Raising a lower bound a few operators at a time: one C–H σ bond and one Ge–C σ bond of methylgermane with its C–Ge bond stretched to 4.80 Å

Methylgermane (CH₆Ge, SMILES C[GeH3]), with its C–Ge bond stretched from 1.96 to 4.80 Å. Bond lengths in Å: C–H4 1.09. We keep 4 electrons in 4 atom-centred combinations of RHF/def2-SVP orbitals, and freeze the other 40. They are 1 = sp(C→H4), 2 = s(H4), 3 = sp(C→Ge), 4 = sp(Ge→C).

Let a_p and b_p remove an up and a down electron from orbital p, and E_pq = a_p†a_q + b_p†b_q. Then H = Σ h_pq E_pq + ½ Σ (pq|rs) (E_pq E_rs − δ_qr E_ps) is defined by these rounded integrals, with h_pq = h_qp and (pq|rs) = (qp|rs) = (rs|pq). Any others are set to zero. That can drop small repulsion integrals, apart from their mean field, which we add to h. With that and the rounding, this H is only a model of the active space. Energies are in millihartree.
h11 = −1620, h22 = −1336, h33 = −1419, h44 = −734, h12 = −426, h13 = −54, h14 = 3, h23 = 33, h24 = 1, h34 = −9
(11|11) = 800, (11|22) = 499, (11|33) = 551, (11|44) = 132, (22|22) = 802, (22|33) = 348, (22|44) = 116, (33|33) = 551, (33|44) = 149, (44|44) = 378
(12|12) = 16, (13|13) = 54, (23|23) = 7, (34|34) = 3
(11|12) = 8, (11|13) = 4, (11|24) = −2, (11|34) = −15, (22|12) = 28, (22|13) = −4, (22|14) = 2, (22|23) = −27, (22|24) = −5, (22|34) = −3, (33|12) = −10, (33|13) = 15, (33|14) = −2, (33|23) = 12, (33|34) = −9, (44|13) = 5, (44|23) = 4, (44|34) = −2
(12|23) = −4, (13|14) = −4

E₀ is the lowest energy of this finite-basis H for 4 electrons with total spin 0. ⟨H⟩ is linear in the moments γ_pq = ⟨E_pq⟩ and Γ(pq|rs) = ⟨E_pq E_rs⟩ − δ_qr γ_ps, the spin-free one- and two-electron reduced density matrices (RDMs). As H is real, we can take the state to be real, with γ_pq = γ_qp and Γ(pq|rs) = Γ(rs|pq) = Γ(qp|sr). Minimizing ⟨H⟩ over all values of the moments that meet a chosen set of necessary conditions is a semidefinite program, and gives a lower bound (the variational 2-RDM method, or bootstrap).

Our operators are the excitations E_pq, the triplet excitations M_pq = √6 b_p†a_q, the singlet pairs S_pq = b_q a_p + b_p a_q, the triplet pairs T_pq = √6 a_q a_p, the hole pairs S† and T†, and c_p = √2 a_p and c†. The square roots only clear fractions. Averaging a state over all directions of its spin leaves γ and Γ unchanged, so we always do so, for trial states too. Then γ and Γ determine the averages of our operators' products. Normal ordering gives
⟨E_pq†E_rs⟩ = δ_pr γ_qs + Γ(qp|rs)
⟨M_pq†M_rs⟩ = 3δ_pr γ_qs − Γ(qp|rs) − 2Γ(qs|rp)
⟨S_pq†S_rs⟩ = Γ(pr|qs) + Γ(ps|qr)
⟨T_pq†T_rs⟩ = Γ(pr|qs) − Γ(ps|qr)
For holes, add 2δ_pq w_rs + 2δ_rs w_pq − δ_ps w_rq − δ_rq w_ps to each Γ(pq|rs), where w = δ − γ.

The N-representability conditions that we impose are:
- Sum rules, two for the number of electrons and one for the total spin: Σ γ_pp = 4, Σ_r Γ(pq|rr) = 3γ_pq and Σ_r Γ(pr|rq) = 0.
- Box bounds: 0 ≤ γ_pp ≤ 2, 0 ≤ Γ(pp|qq) ≤ 4, and any other γ is within ±1 and Γ within ±2.
- ⟨A†A⟩ ≥ 0 for each single operator A above.
- The square O†O has ⟨O†O⟩ ≥ 0 for every real combination O of the operators in a chosen basis, so that their moment matrix ⟨A†B⟩ is positive semidefinite. It has a block for each type of operator, and the constant 1 counts as type E. Complete blocks give the P (S, T), Q (S†, T†) and G (E, M) conditions.

This H is small enough to diagonalize, so we do that first. To make a trial state, we take the main kets of the exact lowest state, and optimize and round their amplitudes. This trial state, which we don't normalize, gives an upper bound. In its kets, pq creates the singlet pair a_p†b_q† + a_q†b_p†, and pp creates a_p†b_p†.
ψ = 50|12 34⟩ + 46|11 34⟩ + 36|22 34⟩ + 10|11 44⟩ + 10|12 33⟩ + 9|11 33⟩ + 9|12 44⟩ + 8|22 33⟩ − 5|11 24⟩ + 5|22 44⟩ + 4|14 22⟩ + 3|13 24⟩
Its energy is U ≈ −4046.285, and its correlation energy, counted from the determinant of its most occupied natural orbitals, is 122. The orbitals hold 1.10, 0.90, 1.00 and 1.00 electrons. By the gap we mean U minus the lower bound, and by a gain or loss a rise or fall of the lower bound. We also solve with complete blocks beforehand, and use that bound and E₀ to judge our progress and decide when to stop.

We start with the operators that act only within orbitals {1, 2}:
Block E: 1, E11, E12, E21, E22
Block M: M11, M12, M21, M22
Block S: S11, S12, S22
Block S†: S11†, S12†, S22†
Block T: T12
Block T†: T12†
Block c: c1, c2
Block c†: c1†, c2†
The bound is then −4958.

At each step we look for single operators or small groups that would rule out the current minimizer, and shortlist them, mainly by cheap estimates that use ψ. We try each candidate by solving again, and keep the one that raises the bound most per operator. Those that we show or work through are picked afterwards: the winner, and a sample that favours large gains and violations. Choices are made before rounding, and ties or very near ties are broken arbitrarily. Gains, losses and computed bounds follow from the rounded gaps, so a very small gain or loss shows as zero. Moments, matrix entries, weights and other diagnostics are each rounded from unrounded values, so they can disagree in the last digits, or show as zero when small. Numbers are computed in floating point unless they are called proved. Proved bounds are rounded outwards, and the windows between them come from the printed numbers, as do percentages. By the minimizer we mean the optimal moments, taken near their analytic centre if they aren't unique.

In tables, O combines the new operators, and perhaps some already in the basis, so that its square has a negative average at the minimizer.

Steps 1 to 9, showing only what we keep:
step | gap | add | O | ⟨O†O⟩ | in ψ | gain
1 | 912 | E32 | E32 − 0.8 E12 + 0.6 E11 | −4.3 | 0.59 | 236
2 | 676 | E33 | E32 + 0.8 E33 | −2.6 | 1.1 | 156
3 | 520 | E13 | E13 − 0.8 E11 | −3.8 | 1.3 | 137
4 | 383 | E31 | E13 + E31 | −3.3 | 0.91 | 126
5 | 257.1 | E23 | E23 + E32 | −2.5 | 1.1 | 60.8
6 | 196.3 | E14 | E13 − E14 | −5.1 | 0.57 | 56.2
7 | 140.1 | E34 | E33 − 0.9 E34 | −2.8 | 1.6 | 37.4
8 | 102.7 | E43 | E11 − E34 − E43 | −5.3 | 3.9 | 49.7
9 | 53.0 | E24 | E24 + 0.8 E33 − 0.7 E22 | −5.3 | 0.78 | 28.4

If a square averages to −v at the minimizer, forcing it up to zero should raise the bound by about kv²/2, where k is its stiffness. A new operator often gains more than that, since it allows other squares too. One extra solve gives the stiffness of every square: 1/k = gᵀ(∇²Φ)⁻¹g, where g is the gradient of that average with respect to the independent moments, and Φ = −μ Σ log det is the interior-point solver's barrier, summed over the blocks and scalar inequalities, at the central path's point with μ = gap/200.

Step 10. The gap is 24.64. We try 37 candidates, and show 7.
The off-diagonal moments that lower the minimizer's energy most, relative to ψ, are Γ(34|34) = −1.42 (0.04 in ψ; coefficient 3 in ⟨H⟩, counting every term with this moment), Γ(13|13) = −0.08 (0.00 in ψ; coefficient 54 in ⟨H⟩), Γ(11|34) = 0.56 (0.42 in ψ; coefficient −30 in ⟨H⟩) and Γ(13|14) = 0.37 (0.00 in ψ; coefficient −8 in ⟨H⟩).
add | lowest eigenvector of the enlarged matrix | eigenvalue −v | eigenvector's square in ψ | k | kv²/2 | gain
E41 | 0.6 E41 − 0.5 E23 − 0.4 E13 + 0.2 E32 + … | −0.45 | 0.27 | 0.77 | 0.08 | 3.42
E42 | 0.6 E42 + 0.5 E13 + 0.4 E23 − 0.2 E22 + … | −0.53 | 0.14 | 8.5 | 1.2 | 2.31
M34, M43 | 0.7 M43 − 0.7 M34 − 0.06 M12 + 0.05 M21 + … | −4.2 | 0.23 | 3.6 | 32 | 11.92
S34 | 0.7 S22 − 0.6 S11 + 0.4 S34 + … | −0.51 | 0.34 | 29 | 3.8 | 2.04
S33†, S44† | 0.7 S44† + 0.7 S33† + 0.04 S22† + 0.03 S11† + … | −2.8 | 0.16 | 2.3 | 9.0 | 11.56
T14, T24 | 0.7 T12 + 0.5 T14 − 0.5 T24 | −0.33 | 0.017 | 16 | 0.87 | 0.81
T34 | 0.7 T12 + 0.7 T34 | −0.82 | 0.011 | 35 | 12 | 2.31
We keep M34 and M43.

The dual solution is a certificate: it writes ⟨H⟩ as the bound plus nonnegative terms, such as weighted squares. A term's slack is its value in ψ, so the slacks add up to the gap and show where the bound, or ψ, falls short. In a tight certificate, an operator's square can therefore have a large weight only if the operator nearly annihilates ψ. A certificate's split into squares isn't unique, so squares that we quote in different places can come from different splits.

Step 11. The gap is 12.72. We try 34 candidates, and show 8.
Slack in each block or other part of the certificate, leaving out any that rounds to zero: single operators 0.7, E 10.3, M 1.3, S† 0.1, T 0.3.
Terms with most slack, taking at most one from each block: the square of E13 + 0.61 E23 − 0.59 E22 + 0.52 E31 + … with weight 69 has 4.7.
(a) The minimizer has Γ(11|23) = −0.14 (−0.08 in ψ; coefficient 0 in ⟨H⟩), Γ(12|21) = 0.594 (0.569 in ψ; coefficient 16 in ⟨H⟩), Γ(12|31) = 0.12 (0.07 in ψ; coefficient 0 in ⟨H⟩), Γ(11|22) = 0.594, Γ(11|33) = 1.08 and Γ(13|31) = −0.59. For O = T12 + 0.2 T13,
⟨O†O⟩ = [Γ(11|22) − Γ(12|21)] + 0.04[Γ(11|33) − Γ(13|31)] + 0.4[Γ(11|23) − Γ(12|31)] = 0.000 + 0.067 − 0.104 = −0.037, against 0.025 in ψ.
Adding T13 would give the enlarged matrix the lowest eigenvalue −0.040, whose eigenvector's square has stiffness 2500, which suggests a gain of 2.0. It gains 2.47.
(b) The minimizer has Γ(34|34) = −0.040 (0.04 in ψ; coefficient 3 in ⟨H⟩), γ33 = 1.00, γ34 = 0.39, γ44 = 1.02, Γ(33|44) = 0.98, Γ(34|43) = 0.94, Γ(34|44) = 0.18 and Γ(44|44) = 0.06. For O = M43 − 0.8 M34 − 0.3 M44,
⟨O†O⟩ = [3γ33 − 2Γ(33|44) − Γ(34|43)] + 0.64[3γ44 − 2Γ(33|44) − Γ(34|43)] + 0.09[3γ44 − 3Γ(44|44)] + 4.8Γ(34|34) − 0.6[3γ34 − 3Γ(34|44)] − 1.44Γ(34|44) = 0.10 + 0.10 + 0.26 − 0.19 − 0.38 − 0.26 = −0.37, against 0.025 in ψ.
Adding M44 would give eigenvalue −0.21 and stiffness 75, so we expect 1.7. It gains 0.92.
(c) The minimizer has Γ(14|23) = 0.40 (0.00 in ψ; coefficient 0 in ⟨H⟩), Γ(13|14) = 0.33 (0.00 in ψ; coefficient −8 in ⟨H⟩), γ11 = 1.09, Γ(13|32) = −0.49, Γ(14|41) = −0.50 and Γ(23|32) = −0.39. For O = E13 + 0.9 E23 − 0.8 E41,
⟨O†O⟩ = [γ33 + Γ(13|31)] + 0.81[γ33 + Γ(23|32)] + 0.64[γ11 + Γ(14|41)] + 1.8Γ(13|32) − 1.6Γ(13|14) − 1.44Γ(14|23) = 0.41 + 0.49 + 0.38 − 0.88 − 0.53 − 0.58 = −0.71, against 0.41 in ψ.
Adding E41 would give eigenvalue −0.36 and stiffness 1.7, so we expect 0.11. It gains 2.41.
Gains from other candidates: E42 → 1.92; M23 → 2.15; S33 → 1.91; T34 → 1.07; T34† → 1.07.
We keep T13, which takes a triplet pair from sp(C→H4) and sp(C→Ge). To see why T12 and T13 go together, note that T12|11 24⟩ = T13|11 34⟩. These kets have amplitudes −5 and 46 in ψ, so they cancel in T12 + 0.11 T13. Its square averages to 0.0048 in ψ, against 0.018 for T12 alone. The new certificate has T13 in the square of T12 + 0.1 T13, with weight 109.

Step 12. The gap is 10.25. We try 36 candidates, and show 11.
(a) The minimizer has Γ(14|34) = −0.35 (0.00 in ψ; coefficient 0 in ⟨H⟩), γ11 = 1.11, γ44 = 1.02, Γ(11|44) = 1.13, Γ(14|41) = −0.51, Γ(33|44) = 0.96 and Γ(34|43) = 0.95. For O = M34 − 0.5 M41,
⟨O†O⟩ = [3γ44 − 2Γ(33|44) − Γ(34|43)] + 0.25[3γ11 − 2Γ(11|44) − Γ(14|41)] + 3Γ(14|34) = 0.19 + 0.40 − 1.05 = −0.46, against 0.52 in ψ.
Adding M41 would give eigenvalue −0.47 and stiffness 0.36, so we expect 0.04. It gains 0.14. The new minimizer satisfies this square mainly by moving Γ(14|34) from −0.35 to −0.03.
(b) The minimizer has Γ(23|24) = −0.33 (0.00 in ψ; coefficient 0 in ⟨H⟩), Γ(13|24) = −0.27 (0.00 in ψ; coefficient 0 in ⟨H⟩), γ22 = 0.90, γ33 = 0.98, Γ(13|31) = −0.59, Γ(13|32) = −0.47, Γ(23|32) = −0.39 and Γ(24|42) = −0.50. For O = E13 + 0.9 E23 + 0.8 E42,
⟨O†O⟩ = [γ33 + Γ(13|31)] + 0.81[γ33 + Γ(23|32)] + 0.64[γ22 + Γ(24|42)] + 1.8Γ(13|32) + 1.6Γ(13|24) + 1.44Γ(23|24) = 0.39 + 0.48 + 0.26 − 0.85 − 0.43 − 0.48 = −0.63, against 0.28 in ψ.
Adding E42 would give eigenvalue −0.34 and stiffness 5.0, so we expect 0.29. It gains 1.91.
(c) The minimizer has Γ(14|23) = 0.38 (0.00 in ψ; coefficient 0 in ⟨H⟩) and Γ(13|14) = 0.32 (0.00 in ψ; coefficient −8 in ⟨H⟩). For O = E13 + 0.9 E23 − 0.8 E41,
⟨O†O⟩ = [γ33 + Γ(13|31)] + 0.81[γ33 + Γ(23|32)] + 0.64[γ11 + Γ(14|41)] + 1.8Γ(13|32) − 1.6Γ(13|14) − 1.44Γ(14|23) = 0.39 + 0.48 + 0.38 − 0.85 − 0.51 − 0.55 = −0.66, against 0.41 in ψ.
Adding E41 would give eigenvalue −0.33 and stiffness 1.2, so we expect 0.07. It gains 2.05.
Gains from other candidates: M14 → 0.45; M41 and M42 → 0.76; M44 → 0.79; S13, S23 and S44 → 0.35; S33 → 1.94; S34 → 1.17; S24† → 0.15; T34 → 1.10.
We keep E41, which moves an electron from sp(C→H4) to sp(Ge→C). The new certificate has E41 in the square of E11 + 0.91 E22 + 0.37 E13 − 0.07 E41 − 2.27 + …, with weight 50, and its cross terms with E41 supply −2.6 of the coefficient −8 of Γ(13|14) in ⟨H⟩.

Step 13. The gap is 8.20. We try 36 candidates, and show 10.
Slack by part: E 6.7, M 0.8, S 0.1, S† 0.2, T 0.4.
(a) The minimizer has Γ(23|23) = −0.11 (0.00 in ψ; coefficient 7 in ⟨H⟩). For A = S22†, B = S33† and C = S12†,
⟨A†A⟩ = 4 − 4γ22 + 2Γ(22|22) = 1.00
⟨A†B⟩ = 2Γ(23|23) = −0.21, ⟨B†B⟩ = 4 − 4γ33 + 2Γ(33|33) = 0.12
⟨A†C⟩ = −2γ12 + 2Γ(12|22) = −1.09, ⟨B†C⟩ = 2Γ(13|23) = −0.02, ⟨C†C⟩ = 2 − γ11 − γ22 + Γ(11|22) + Γ(12|21) = 1.19
So O = A + 0.9B + 0.8C has ⟨O†O⟩ = −0.29, against 0.10 in ψ.
Adding S33† would give eigenvalue −0.15 and stiffness 130, so we expect 1.5. It gains 2.13.
(b) The minimizer has Γ(34|34) = −0.041 (0.04 in ψ; coefficient 3 in ⟨H⟩), γ33 = 0.99, γ34 = 0.41, γ44 = 1.01, Γ(33|33) = 0.03, Γ(33|34) = 0.206, Γ(33|44) = 0.96 and Γ(34|43) = 0.95. For O = M43 − 0.8 M34 + 0.4 M33,
⟨O†O⟩ = [3γ33 − 2Γ(33|44) − Γ(34|43)] + 0.64[3γ44 − 2Γ(33|44) − Γ(34|43)] + 0.16[3γ33 − 3Γ(33|33)] + 4.8Γ(34|34) − 2.4Γ(33|34) − 0.64[3γ34 − 3Γ(33|34)] = 0.10 + 0.10 + 0.46 − 0.20 − 0.49 − 0.39 = −0.42, against 0.021 in ψ.
Adding M33 would give eigenvalue −0.23 and stiffness 75, so we expect 2.0. It gains 0.87.
(c) The minimizer has γ33 = 0.986 (0.999 in ψ), γ34 = 0.407 (0.375 in ψ; coefficient −18 in ⟨H⟩), Γ(33|44) = 0.955, Γ(34|43) = 0.950, Γ(34|44) = 0.190 and Γ(44|44) = 0.05. For O = M43 − 0.2 M44,
⟨O†O⟩ = [3γ33 − 2Γ(33|44) − Γ(34|43)] + 0.04[3γ44 − 3Γ(44|44)] − 0.4[3γ34 − 3Γ(34|44)] = 0.098 + 0.115 − 0.260 = −0.047, against 0.0043 in ψ.
Adding M44 would give eigenvalue −0.24 and stiffness 76, so we expect 2.2. It gains 0.87.
Gains from other candidates: M42 and M44 → 0.98; S24 → 0.36; S33 → 1.65; S44 → 0.08; S44† → 0.11; T14, T24 and T34 → 0.26; T34† → 0.02.
We keep S33†, which puts a singlet pair into sp(C→Ge). The new certificate has S33† in the square of S12† + 0.79 S22† + 0.4 S11† + 0.16 S33†, with weight 45, and its cross terms with S33† supply 12 of the coefficient 54 of Γ(13|13) in ⟨H⟩.

Step 14. The gap is 6.07. We try 36 candidates, and show 10.
Slack by part: E 4.4, M 1.0, S 0.1, S† 0.2, T 0.4.
(a) The minimizer has Γ(24|34) = −0.22 (0.00 in ψ; coefficient 0 in ⟨H⟩) and Γ(14|34) = 0.17 (0.00 in ψ; coefficient 0 in ⟨H⟩). For A = M34, B = M42 and C = M41,
⟨A†A⟩ = 3γ44 − 2Γ(33|44) − Γ(34|43) = 0.17
⟨A†B⟩ = −3Γ(24|34) = 0.66, ⟨B†B⟩ = 3γ22 − 2Γ(22|44) − Γ(24|42) = 1.40
⟨A†C⟩ = −3Γ(14|34) = −0.50, ⟨B†C⟩ = 3γ12 − 2Γ(12|44) − Γ(14|42) = 1.44, ⟨C†C⟩ = 3γ11 − 2Γ(11|44) − Γ(14|41) = 1.57
So O = A − 0.8B + 0.7C has ⟨O†O⟩ = −1.5, against 0.15 in ψ.
Adding M41 and M42 would give eigenvalue −0.78 and stiffness 0.53, so we expect 0.16. They gain 0.32, and separately they gain 0.16 and 0.16.
(b) The minimizer has Γ(34|34) = −0.039 (0.04 in ψ; coefficient 3 in ⟨H⟩), γ33 = 0.98, γ34 = 0.40, γ44 = 1.01, Γ(33|44) = 0.95, Γ(34|43) = 0.95, Γ(34|44) = 0.19 and Γ(44|44) = 0.05. For O = M43 − 0.8 M34 − 0.3 M44,
⟨O†O⟩ = [3γ33 − 2Γ(33|44) − Γ(34|43)] + 0.64[3γ44 − 2Γ(33|44) − Γ(34|43)] + 0.09[3γ44 − 3Γ(44|44)] + 4.8Γ(34|34) − 0.6[3γ34 − 3Γ(34|44)] − 1.44Γ(34|44) = 0.09 + 0.12 + 0.26 − 0.19 − 0.38 − 0.27 = −0.37, against 0.025 in ψ.
Adding M44 would give eigenvalue −0.23 and stiffness 86, so we expect 2.3. It gains 1.02.
Gains from other candidates: E42 → 0.43; M14, M41 and M42 → 0.34; M33 → 1.02; S14 → 0.26; S33 → 1.05; S44 → 0.04; S14† → 0.22; S24† → 0.07.
We keep S33, which takes a singlet pair from sp(C→Ge). The new certificate has S33 in the square of S12 − 0.89 S22 − 0.39 S11 − 0.25 S33, with weight 18.

Step 15. The gap is 5.02. We try 35 candidates.
Terms with most slack: the square of E13 + 0.68 E23 + 0.51 E31 − 0.52 + … with weight 59 has 1.4; the square of M22 + 0.83 M12 + 0.82 M43 + 0.75 M11 + … with weight 3.1 has 0.7.
Off the diagonal, the energy is lowered most by Γ(13|31) = −0.626 (−0.598 in ψ; coefficient 54 in ⟨H⟩), Γ(11|34) = 0.46 (0.42 in ψ; coefficient −30 in ⟨H⟩), γ23 = −0.062 (−0.052 in ψ; coefficient 66 in ⟨H⟩) and Γ(22|23) = −0.016 (−0.025 in ψ; coefficient −54 in ⟨H⟩).
As a check, we then solve for each operator not yet in block E, with these gains: E42 → 0.33; E44 → 0.00.
And for each not yet in block M: M13 → 0.02; M14 → 0.16; M23 → 0.19; M24 → 0.18; M31 → 0.17; M32 → 0.03; M33 → 1.20; M41 → 0.13; M42 → 0.12; M44 → 1.20.
And for each not yet in block S: S13 → 0.10; S14 → 0.17; S23 → 0.00; S24 → 0.22; S34 → 0.14; S44 → 0.02.
And for each not yet in block S†: S13† → 0.04; S14† → 0.16; S23† → 0.29; S24† → 0.07; S34† → 0.01; S44† → 0.03.
And for each not yet in block T: T14 → 0.00; T23 → 0.07; T24 → 0.12; T34 → 0.04.
And for each not yet in block T†: T13† → 0.00; T14† → 0.01; T23† → 0.00; T24† → 0.03; T34† → 0.01.
The best of these is also the best of our candidates. We keep M33, which flips the spin in sp(C→Ge). Note that M43|12 33⟩ = −M33|12 34⟩. These kets have amplitudes 10 and 50 in ψ, so they cancel in M43 + 0.2 M33. Its square averages to 0.0037 in ψ, against 0.13 for M43 alone. The new certificate has M33 in the square of M12 − 0.93 M11 − 0.63 M21 + 0.44 M43 + 0.19 M33 + …, with weight 16, and its cross terms with M33 supply 11 of the coefficient 54 of Γ(13|31) in ⟨H⟩.

Step 16. The gap is 3.82. We try 34 candidates, and show 8.
Slack by part: single operators 0.01, E 2.58, M 0.40, S 0.16, S† 0.17, T 0.50.
add | eigenvector | −v | in ψ | k | kv²/2 | gain
E42 | 0.6 E42 − 0.4 E41 + 0.4 E21 − 0.4 E22 + … | −0.13 | 0.026 | 4.3 | 0.04 | 0.29
M24 | 0.8 M43 + 0.3 M12 − 0.3 M24 + 0.2 M34 + … | −0.19 | 0.14 | 2.1 | 0.04 | 0.22
M41, M42 | 0.7 M34 − 0.5 M42 + 0.5 M41 + 0.2 M21 + … | −0.67 | 0.024 | 0.52 | 0.12 | 0.24
M42 | 0.8 M34 + 0.4 M21 − 0.3 M42 − 0.2 M22 + … | −0.20 | 0.17 | 1.8 | 0.04 | 0.14
S44 | 0.5 S44 − 0.5 S22 − 0.5 S33 + 0.4 S12 + … | −0.022 | 0.0014 | 0.0078 | <0.01 | 0.00
S14† | 0.8 S22† − 0.5 S11† + 0.3 S12† + 0.3 S14† + … | −0.057 | 0.045 | 59 | 0.10 | 0.23
S24† | 0.7 S22† + 0.7 S12† − 0.2 S24† + 0.05 S11† + … | −0.015 | 0.019 | 66 | 0.01 | 0.06
T34† | 0.8 T12† + 0.6 T34† | −0.023 | 0.0085 | 24 | 0.01 | 0.01
We keep E42, which moves an electron from s(H4) to sp(Ge→C). The operator E42 − 0.9 E41 takes an electron from the antibonding combination of s(H4) and sp(C→H4), φ2 − 0.9φ1 (where φ_p is orbital p), which holds only 0.02 electrons. So its square averages to only 0.035 in ψ, against 0.41 for E42 alone. The new certificate has E42 in the square of E42 + 0.9 E31 − 0.77 E32 − 0.69 E41 − 0.28 E22 + …, with weight 3.6, and its cross terms with E42 supply −2.0 of the coefficient −10 of Γ(22|24) in ⟨H⟩.

Step 17. The gap is 3.53. We try 36 candidates, and show 9.
Terms with most slack: the square of E11 + 0.63 E13 + 0.52 E31 − 1.46 + … with weight 68 has 1.0; the square of T12 + 0.1 T13 with weight 116 has 0.5.
Off the diagonal, the energy is lowered most by Γ(13|31) = −0.627 (−0.598 in ψ; coefficient 54 in ⟨H⟩), γ23 = −0.065 (−0.052 in ψ; coefficient 66 in ⟨H⟩) and Γ(13|13) = −0.011 (0.000 in ψ; coefficient 54 in ⟨H⟩).
add | eigenvector | −v | in ψ | k | kv²/2 | gain
M14, M24 | 0.7 M43 + 0.5 M14 + 0.4 M24 + 0.1 M33 + … | −0.11 | 0.016 | 2.5 | 0.02 | 0.04
M24 | 0.8 M34 − 0.3 M43 + 0.3 M21 − 0.08 M24 + … | −0.0039 | 0.0034 | 490 | <0.01 | 0.00
M32 | 0.6 M43 + 0.5 M11 − 0.4 M12 − 0.05 M32 + … | −0.0036 | 0.0070 | 1700 | 0.01 | 0.13
S34 | 0.7 S33 − 0.5 S12 + 0.4 S22 − 0.2 S34 + … | −0.022 | 0.0011 | 1200 | 0.29 | 0.25
S44 | 0.6 S44 + 0.5 S12 − 0.4 S11 − 0.4 S33 + … | −0.067 | 0.0036 | 14 | 0.03 | 0.02
S13† | 0.7 S11† + 0.6 S12† + 0.3 S33† + 0.1 S13† + … | −0.0063 | 0.0094 | 6400 | 0.13 | 0.18
S23† | 0.7 S12† + 0.5 S22† + 0.4 S11† − 0.1 S23† + … | −0.0070 | 0.0090 | 7100 | 0.17 | 0.23
T34 | 0.7 T34 + 0.7 T12 + 0.05 T13 | −0.0066 | 0.0037 | 1700 | 0.04 | 0.03
T14†, T34† | 0.7 T12† + 0.7 T34† + 0.07 T14† | −0.0073 | 0.0035 | 1500 | 0.04 | 0.03
We keep S34, which takes a singlet pair from sp(C→Ge) and sp(Ge→C). Note that S33|12 33⟩ = S34|12 34⟩. These kets have amplitudes 10 and 50 in ψ, so they cancel in S33 − 0.2 S34. Its square averages to 0.00020 in ψ, against 0.081 for S33 alone. The new certificate has S34 in the square of S33 − 0.79 S12 + 0.5 S22 − 0.19 S34 + …, with weight 7.5, and its cross terms with S34 supply −5.8 of the coefficient −18 of Γ(33|34) in ⟨H⟩.

Step 18. The gap is 3.28. We try 30 candidates, and show 12.
(a) The minimizer has Γ(11|11) = 0.515 (0.526 in ψ) and Γ(13|13) = −0.009 (0.000 in ψ; coefficient 54 in ⟨H⟩). For A = S11†, B = S12†, C = S33† and D = S13†,
⟨A†A⟩ = 4 − 4γ11 + 2Γ(11|11) = 0.6195
⟨A†B⟩ = −2γ12 + 2Γ(11|12) = −0.8488, ⟨B†B⟩ = 2 − γ11 − γ22 + Γ(11|22) + Γ(12|21) = 1.174
⟨A†C⟩ = 2Γ(13|13) = −0.019, ⟨B†C⟩ = 2Γ(13|23) = −0.005, ⟨C†C⟩ = 4 − 4γ33 + 2Γ(33|33) = 0.089
⟨A†D⟩ = −2γ13 + 2Γ(11|13) = −0.043, ⟨B†D⟩ = −γ23 + Γ(11|23) + Γ(12|31) = 0.014, ⟨C†D⟩ = −2γ13 + 2Γ(13|33) = −0.096, ⟨D†D⟩ = 2 − γ11 − γ33 + Γ(11|33) + Γ(13|31) = 0.36
So O = A + 0.7B + 0.4C + 0.2D has ⟨O†O⟩ = −0.012, against 0.018 in ψ.
Adding S13† would give eigenvalue −0.0073 and stiffness 6700, so we expect 0.18. It gains 0.22.
(b) The minimizer has Γ(34|44) = 0.1822 (0.178 in ψ; coefficient −4 in ⟨H⟩), Γ(34|34) = 0.0350 (0.0365 in ψ; coefficient 3 in ⟨H⟩), Γ(44|44) = 0.0330 (0.0338 in ψ), Γ(33|33) = 0.044, Γ(33|34) = 0.196, Γ(33|44) = 0.958 and Γ(34|43) = 0.956. For O = S44 + 0.4 S33 − 0.27 S34,
⟨O†O⟩ = 2Γ(44|44) + 0.32Γ(33|33) + 0.0729[Γ(33|44) + Γ(34|43)] + 1.6Γ(34|34) − 1.08Γ(34|44) − 0.432Γ(33|34) = 0.0660 + 0.0141 + 0.1395 + 0.0560 − 0.1968 − 0.0847 = −0.0059, against 0.00088 in ψ.
Adding S44 would give eigenvalue −0.031 and stiffness 8.8, so we expect less than 0.01. It gains 0.03.
Gains from other candidates: M14 → 0.04; M14 and M24 → 0.05; M31 → 0.18; S13 → 0.05; S23 → 0.00; S24 → 0.00; S13† and S44† → 0.25; S23† → 0.19; S24† → 0.01; T34 → 0.04.
We keep S13†, which puts a singlet pair into sp(C→H4) and sp(C→Ge). The new certificate has S13† in the square of S11† + 0.61 S12† + 0.27 S33† + 0.12 S13† + …, with weight 36, and its cross terms with S13† supply −21 of the coefficient −108 of γ13 in ⟨H⟩.

Step 19. The gap is 3.06. We try 28 candidates, and show 10.
(a) The minimizer has Γ(11|22) = 0.596 (0.587 in ψ) and Γ(12|22) = 0.4257 (0.4285 in ψ; coefficient 56 in ⟨H⟩). For A = M21, B = M22, C = M23 and D = M33,
⟨A†A⟩ = 3γ11 − 2Γ(11|22) − Γ(12|21) = 1.5346
⟨A†B⟩ = 3γ12 − 3Γ(12|22) = 1.6354, ⟨B†B⟩ = 3γ22 − 3Γ(22|22) = 1.7706
⟨A†C⟩ = 3γ13 − Γ(12|23) − 2Γ(13|22) = 0.072, ⟨B†C⟩ = 3γ23 − 3Γ(22|23) = −0.144, ⟨C†C⟩ = 3γ33 − 2Γ(22|33) − Γ(23|32) = 1.56
⟨A†D⟩ = −Γ(12|33) − 2Γ(13|32) = −0.016, ⟨B†D⟩ = −Γ(22|33) − 2Γ(23|32) = −0.171, ⟨C†D⟩ = −3Γ(23|33) = 0.03, ⟨D†D⟩ = 3γ33 − 3Γ(33|33) = 2.87
So O = A − 0.94B − 0.1C − 0.05D has ⟨O†O⟩ = −0.0083, against 0.0074 in ψ.
Adding M23 would give eigenvalue −0.012 and stiffness 370, so we expect 0.03. It gains 0.33.
(b) The minimizer has Γ(34|44) = 0.1833 (0.178 in ψ; coefficient −4 in ⟨H⟩), Γ(34|34) = 0.0349 (0.0365 in ψ; coefficient 3 in ⟨H⟩), Γ(33|33) = 0.044, Γ(33|34) = 0.1944, Γ(33|44) = 0.958, Γ(34|43) = 0.955 and Γ(44|44) = 0.0344. For O = S44 + 0.4 S33 − 0.27 S34,
⟨O†O⟩ = 2Γ(44|44) + 0.32Γ(33|33) + 0.0729[Γ(33|44) + Γ(34|43)] + 1.6Γ(34|34) − 1.08Γ(34|44) − 0.432Γ(33|34) = 0.0688 + 0.0141 + 0.1395 + 0.0558 − 0.1980 − 0.0840 = −0.0038, against 0.00088 in ψ.
Adding S44 would give eigenvalue −0.026 and stiffness 21, so we expect 0.01. It gains 0.04.
Gains from other candidates: M13 → 0.03; M14 and M24 → 0.06; S13 → 0.08; S24 → 0.01; S23† → 0.21; S44† → 0.03; T34 → 0.03; T34† → 0.01.
We keep M23, which moves an electron from sp(C→Ge) to s(H4) and flips its spin.

Step 20. The gap is 2.725. We try 28 candidates, and show 8.
(a) The minimizer has Γ(14|23) = 0.034 (0.000 in ψ; coefficient 0 in ⟨H⟩). For A = T12† and B = T34†,
⟨A†A⟩ = 6 − 3γ11 − 3γ22 + Γ(11|22) − Γ(12|21) = 0.002
⟨A†B⟩ = Γ(13|24) − Γ(14|23) = −0.0123, ⟨B†B⟩ = 6 − 3γ33 − 3γ44 + Γ(33|44) − Γ(34|43) = 0.014
So O = A + 0.6B has ⟨O†O⟩ = −0.0077, against 0.010 in ψ.
Adding T34† would give eigenvalue −0.0058 and stiffness 2300, so we expect 0.039. It gains 0.037.
(b) The minimizer has Γ(11|22) = 0.593 (0.587 in ψ) and Γ(12|21) = 0.580 (0.569 in ψ; coefficient 16 in ⟨H⟩). For A = M21, B = M11, C = M43 and D = M31,
⟨A†A⟩ = 3γ11 − 2Γ(11|22) − Γ(12|21) = 1.5418
⟨A†B⟩ = −3Γ(11|12) = −1.64026, ⟨B†B⟩ = 3γ11 − 3Γ(11|11) = 1.7546
⟨A†C⟩ = −Γ(12|43) − 2Γ(13|42) = −0.0277, ⟨B†C⟩ = −Γ(11|34) − 2Γ(13|41) = −0.0010, ⟨C†C⟩ = 3γ33 − 2Γ(33|44) − Γ(34|43) = 0.124
⟨A†D⟩ = −2Γ(11|23) − Γ(12|31) = 0.138, ⟨B†D⟩ = −3Γ(11|13) = −0.059, ⟨C†D⟩ = −3Γ(13|43) = −0.009, ⟨D†D⟩ = 3γ11 − 2Γ(11|33) − Γ(13|31) = 1.76
So O = A + 0.93B + 0.2C − 0.05D has ⟨O†O⟩ = −0.0018, against 0.010 in ψ.
Adding M31 would give eigenvalue −0.0024 and stiffness 12000, so we expect 0.035. It gains 0.122.
(c) The minimizer has Γ(14|23) = 0.034 (0.000 in ψ; coefficient 0 in ⟨H⟩). For A = T34 and B = T12,
⟨A†A⟩ = Γ(33|44) − Γ(34|43) = 0.002
⟨A†B⟩ = Γ(13|24) − Γ(14|23) = −0.0123, ⟨B†B⟩ = Γ(11|22) − Γ(12|21) = 0.014
So O = A + 0.6B has ⟨O†O⟩ = −0.0077, against 0.010 in ψ.
Adding T34 would give eigenvalue −0.0089 and stiffness 2000, so we expect 0.079. It gains 0.067.
Gains from other candidates: M14 and M24 → 0.090; M32 → 0.083; M41 and M42 → 0.090; S34† → 0.076; T14 → 0.061.
We keep M31, which moves an electron from sp(C→H4) to sp(C→Ge) and flips its spin.

Step 21. The gap is 2.603. We try 27 candidates, and show 7.
Terms with most slack: the square of T12 + 0.09 T13 with weight 116 has 0.5; the square of E31 − 0.9 E32 − 0.9 E33 − 0.61 E13 + … with weight 16 has 0.43; the square of M21 − 0.86 M22 − 0.74 M12 + 0.62 M11 + … with weight 57 has 0.40.
Off the diagonal, the energy is lowered most by Γ(13|31) = −0.625 (−0.598 in ψ; coefficient 54 in ⟨H⟩), Γ(11|34) = 0.446 (0.423 in ψ; coefficient −30 in ⟨H⟩) and γ23 = −0.062 (−0.052 in ψ; coefficient 66 in ⟨H⟩).
add | eigenvector | −v | in ψ | k | kv²/2 | gain
M13 | 0.5 M11 + 0.5 M21 − 0.4 M13 − 0.4 M23 + … | −0.014 | 0.0072 | 220 | 0.022 | 0.121
M14, M24 | 0.7 M43 + 0.5 M14 + 0.4 M24 + 0.1 M33 + … | −0.18 | 0.020 | 4.8 | 0.078 | 0.105
M24 | 0.8 M34 + 0.4 M22 − 0.2 M21 − 0.09 M24 + … | −0.0053 | 0.0071 | 540 | 0.008 | 0.021
M32 | 0.4 M21 + 0.4 M32 + 0.4 M12 − 0.4 M31 + … | −0.022 | 0.017 | 420 | 0.10 | 0.118
S23† | 0.6 S11† + 0.6 S13† + 0.4 S23† − 0.4 S22† + … | −0.013 | 0.0050 | 1800 | 0.15 | 0.124
S44† | 0.7 S44† − 0.5 S33† − 0.4 S13† − 0.2 S11† + … | −0.077 | 0.035 | 24 | 0.071 | 0.088
T34 | 0.7 T12 + 0.7 T34 + 0.05 T13 | −0.0089 | 0.0039 | 1900 | 0.075 | 0.069
We keep S23†, which puts a singlet pair into s(H4) and sp(C→Ge). The operator S23† + 1.1 S13† puts an electron into the bonding combination of s(H4) and sp(C→H4), φ2 + 1.1φ1, which already holds 1.98 electrons. So its square averages to only 0.023 in ψ, against 0.60 for S23† alone. The new certificate has S23† in the square of S11† − 0.72 S22† + 0.44 S13† + 0.3 S23† + …, with weight 12, and its cross terms with S23† supply −11 of the coefficient −54 of Γ(22|23) in ⟨H⟩.

Steps 22 and 23, showing only what we keep:
step | gap | add | O | ⟨O†O⟩ | in ψ | gain
22 | 2.479 | T34 | T34 + 0.6 T12 | −0.0088 | 0.010 | 0.072
23 | 2.407 | S34† | S33† + 0.7 S11† + 0.5 S12† + 0.3 S13† + 0.2 S34† | −0.014 | 0.0044 | 0.104

With 24 operators added, the bound is −4048.588 and the gap is 2.303. We stop here, because little is left to gain in this way.

To judge what completing one block would gain, we can add up kv²/2 over the negative eigenvectors that it would have at the last minimizer:
block | lowest eigenvalue | Σ kv²/2 | gain
E | 0 | 0 | 0.000
M | −0.15 | 0.081 | 0.137
S | −0.10 | 0.066 | 0.203
S† | −0.072 | 0.040 | 0.157
T | −0.0013 | 0.010 | 0.062
T† | −0.0013 | 0.010 | 0.062
Completing every block, which gives all of P, Q and G, would leave a gap of 1.872. Adding the T1 and T2 conditions as well, ⟨O†O + OO†⟩ ≥ 0 for every cubic O, would leave 0.377.

To see which of the first 18 choices still matter, we take each out of the final basis in turn:
operators | gain when added | loss if removed now
E32 | 236 | 0.654
E33 | 156 | 105.2
E13 | 137 | 1.37
E31 | 126 | 0.629
E23 | 60.8 | 0.303
E14 | 56.2 | 0.468
E34 | 37.4 | 3.91
E43 | 49.7 | 2.31
E24 | 28.4 | 0.88
M34, M43 | 11.92 | 8.09
T13 | 2.47 | 0.397
E41 | 2.05 | 0.429
S33† | 2.13 | 1.92
S33 | 1.05 | 1.42
M33 | 1.20 | 1.44
E42 | 0.29 | 0.233
S34 | 0.25 | 0.484
S13† | 0.22 | 0.308

The sum-of-squares certificate for the conditions that we chose, rounded to rational numbers and verified in exact arithmetic, proves E₀ ≥ −4048.588. These are some of its main squares:
weight | operator | slack
628 | E22 + 0.6 E11 + 0.4 E33 − 1.99 + … | 0.14
273 | E11 + 0.67 E33 − 0.47 E12 − 1.66 + … | 0.27
66 | M12 + 0.61 M22 − 0.55 M11 − 0.46 M21 + … | 0.32
45 | M21 − 0.71 M22 + 0.24 M11 + 0.1 M34 + … | 0.23
25 | S11† + 0.52 S33† − 0.47 S22† + 0.34 S13† + … | 0.10
15 | E24 + 0.96 E14 − 0.56 E31 + 0.45 E32 + … | 0.36
The sum E11 + E22 counts the electrons in sp(C→H4) and s(H4) together, and that number fluctuates much less than its parts: its variance is 0.0048 in ψ, against 0.41 for E22 alone.

With the trial state, we have proved −4048.588 ≤ E₀ ≤ −4046.284, a window of 2.304, or 1.9% of ψ's correlation energy. Our earlier diagonalization gave E₀ ≈ −4046.662, so the lower bound is off by 1.926 and the upper by 0.378.